Critical couplings of the tail 1/r⁸ with interior 5 − 4r², from Birman–Schwinger traces

In the continuum in three dimensions, H = −∇² − g v(r) (ħ = 1, mass ½), with v(r) = 5 − 4r² for r < 1 and v(r) = 1/r⁸ beyond. Bound states with ℓ = 0 appear at couplings g₁ < g₂ < …. Bound the first two from the sums Tₙ = Σⱼ gⱼ⁻ⁿ, then repeat for ℓ = 1 and for ℓ = 2.

Bounds are rounded outwards (lower ones down, upper ones up). Percentages come from the printed numbers.

At zero energy and r < 1 the radial function is f, with f″ + 2f′/r = −g v f and f(0) = 1, and for r > 1 the decaying radial function is h/r, with h″ = −g v h and h(∞) = 1. They match when the Jost function D(g) = f h + (f′h − f h′), at r = 1, vanishes. In f = Σ(−g)ⁿfₙ and h = Σ(−g)ⁿhₙ, each order multiplies by v and then turns r^p into r^(p+2)/((p + 2)(p + 3)) inside, and r^(−p) into r^(2−p)/((p − 2)(p − 1)) outside. With D = Σ(−g)ⁿdₙ:

f₁ = 5r²/6 − r⁴/5 and h₁ = 1/(42r⁶), so at r = 1, f₁ = 19/30, f₁′ = 13/15, h₁′ = −1/7
d₁ = 3/2 + 1/6 = 5/3 ≈ 1.666667
f₂ = 5r⁴/24 − 13r⁶/126 + r⁸/90 and h₂ = 1/(6552r¹²), so at r = 1, f₂ = 293/2520, f₂′ = 191/630, h₂′ = −1/546
d₂ = 151/360 + 53/420 + 1/504 = 23/42 ≈ 0.5476190
f₃ = 25r⁶/1008 − 85r⁸/4536 + 59r¹⁰/13860 − r¹²/3510 and h₃ = 1/(2240784r¹⁸), so at r = 1, f₃ = 65089/6486480, f₃′ = 123397/3243240, h₃′ = −1/124488
d₃ = 727/15120 + 563/21168 + 1/720 + 1/117936 = 39253/515970 ≈ 0.07607613
d₄ = 1512793/258810552, d₅ ≈ 0.0002855091

Decimals are shown rounded, and later steps use unrounded values. D is the determinant Π(1 − g/gⱼ) of a positive kernel, so T₁ = d₁, T₂ = d₁T₁ − 2d₂, and so on by Newton's identities:

T₂ = 25/9 − 23/21 = 106/63 ≈ 1.6825397
T₃ = 530/189 − 115/126 + 39253/171990 = 60763/28665 ≈ 2.1197628
T₄ = 60763/17199 − 1219/1323 + 39253/309582 − 1512793/64702638 = 87832538/32351319 ≈ 2.7149600
T₅ ≈ 3.4837976

Positivity means Tₙ^(−1/n) < g₁ < Tₙ₋₁/Tₙ. By Bonferroni's inequalities, the first zero of D cut off at order n is a lower bound for odd n and an upper one for even n. A validated node count gives 0.77909952 < g₁ < 0.77909953, and brackets give each printed bound's relative error, from the middle of that interval.

n | Tₙ^(−1/n) | Tₙ₋₁/Tₙ | zero at order n
1 | 0.600 (23%) | none | 0.600 (23%)
2 | 0.7709 (1.1%) | 0.991 (27%) | 0.823 (5.6%)
3 | 0.77846 (0.082%) | 0.794 (1.9%) | 0.7769 (0.28%)
4 | 0.779038 (0.0079%) | 0.7808 (0.22%) | 0.779185 (0.011%)
5 | 0.7790932 (0.00081%) | 0.77932 (0.028%) | 0.7790972 (0.00030%)

Four traces also define a 2×2 Ritz problem, (T₁ − gT₂)(T₃ − gT₄) = (T₂ − gT₃)², or g² − 12.84068g + 9.405907 = 0. Its roots G₁ ≈ 0.779874 and G₂ ≈ 12.061 give g₁ ≤ 0.77988, 2.2 times closer than T₃/T₄, and g₂ ≤ 12.07. Taking G₂⁻⁴ ≈ 0.0000473 out of T₄ raises that trace's bound from 0.7790388 to g₁ ≥ 0.7790422, which removes 5.6% of its error. Taking G₁⁻² ≈ 1.6442 out of T₂ gives g₂ ≥ 5.10, which is 14% below the node count's g₂ ≈ 5.8988.

For ℓ = 1, the divisors are (p + 2)(p + 5) and (p − 2)(p + 1), and D = f h + (f′h − f h′)/3:
f₁ = r²/2 − r⁴/7 and h₁ = 1/(54r⁶), so at r = 1, f₁ = 5/14, f₁′ = 3/7, h₁′ = −1/9
d₁ = 1/2 + 1/18 = 5/9 ≈ 0.5555556
f₂ = 5r⁴/56 − 19r⁶/378 + r⁸/154 and h₂ = 1/(9720r¹²), so at r = 1, f₂ = 757/16632, f₂′ = 149/1386, h₂′ = −1/810
d₂ = 41/504 + 17/756 + 1/1944 = 355/3402 ≈ 0.1043504
f₃ = 25r⁶/3024 − 115r⁸/16632 + 971r¹⁰/540540 − r¹²/6930 and h₃ = 1/(3674160r¹⁸), so at r = 1, f₃ = 6497/2162160, f₃′ = 3791/360360, h₃′ = −1/204120
d₃ = 361/55440 + 2867/898128 + 1/5040 + 1/524880 = 10007/1010394 ≈ 0.009904057
d₄ = 171179/300913704
T₂ = 25/81 − 355/1701 = 170/1701 ≈ 0.09994121
T₃ = 850/15309 − 1775/30618 + 10007/336798 = 4591/168399 ≈ 0.02726263
T₄ = 22955/1515591 − 30175/2893401 + 50035/9093546 − 171179/75228426 = 3286798/413756343 ≈ 0.007943801
Then g² − 33.32998g + 101.8054 = 0, so 3.3497 ≤ g₁ ≤ 3.402 and, from T₂, 8.6 ≤ g₂ ≤ 30.0.

For ℓ = 2, the divisors are (p + 2)(p + 7) and (p − 2)(p + 3), and D = f h + (f′h − f h′)/5:
f₁ = 5r²/14 − r⁴/9 and h₁ = 1/(66r⁶), so at r = 1, f₁ = 31/126, f₁′ = 17/63, h₁′ = −1/11
d₁ = 3/10 + 1/30 = 1/3 ≈ 0.3333333
f₂ = 25r⁴/504 − 125r⁶/4158 + r⁸/234 and h₂ = 1/(13464r¹²), so at r = 1, f₂ = 5149/216216, f₂′ = 941/18018, h₂′ = −1/1122
d₂ = 37/1080 + 25/2772 + 1/3960 = 181/4158 ≈ 0.04353054
f₃ = 125r⁶/33264 − 725r⁸/216216 + 1531r¹⁰/1621620 − r¹²/11934 and h₃ = 1/(5574096r¹⁸), so at r = 1, f₃ = 139493/110270160, f₃′ = 45845/11027016, h₃′ = −1/309672
d₃ = 1511/720720 + 67931/71351280 + 1/15120 + 1/1211760 = 52487/16846830 ≈ 0.003115542
d₄ ≈ 0.0001420313
T₂ = 1/9 − 181/2079 = 50/2079 ≈ 0.02405002
T₃ = 50/6237 − 181/12474 + 52487/5615610 = 8011/2807805 ≈ 0.002853118
T₄ = 8011/8423415 − 4525/4322241 + 52487/50540490 − 3782329/6657560910 ≈ 0.0003745174
Then g² − 64.85600g + 429.8648 = 0, so 7.188 ≤ g₁ ≤ 7.50 and, from T₃, 12.7 ≤ g₂ ≤ 57.4.

In these two cases node counts give g₁ ≈ 3.3569 and 7.2441, and g₂ ≈ 11.129 and 17.649, so g₂/g₁ goes from 7.57 to 3.32 and 2.44. Bargmann's 1/T₁ now falls short of g₁ by 46% and 59%, and T₂^(−1/2) by 5.8% and 11%. These intervals don't order the second ℓ = 0 level and the first ℓ = 2 level, which the node count puts at g ≈ 5.8988 and 7.2441.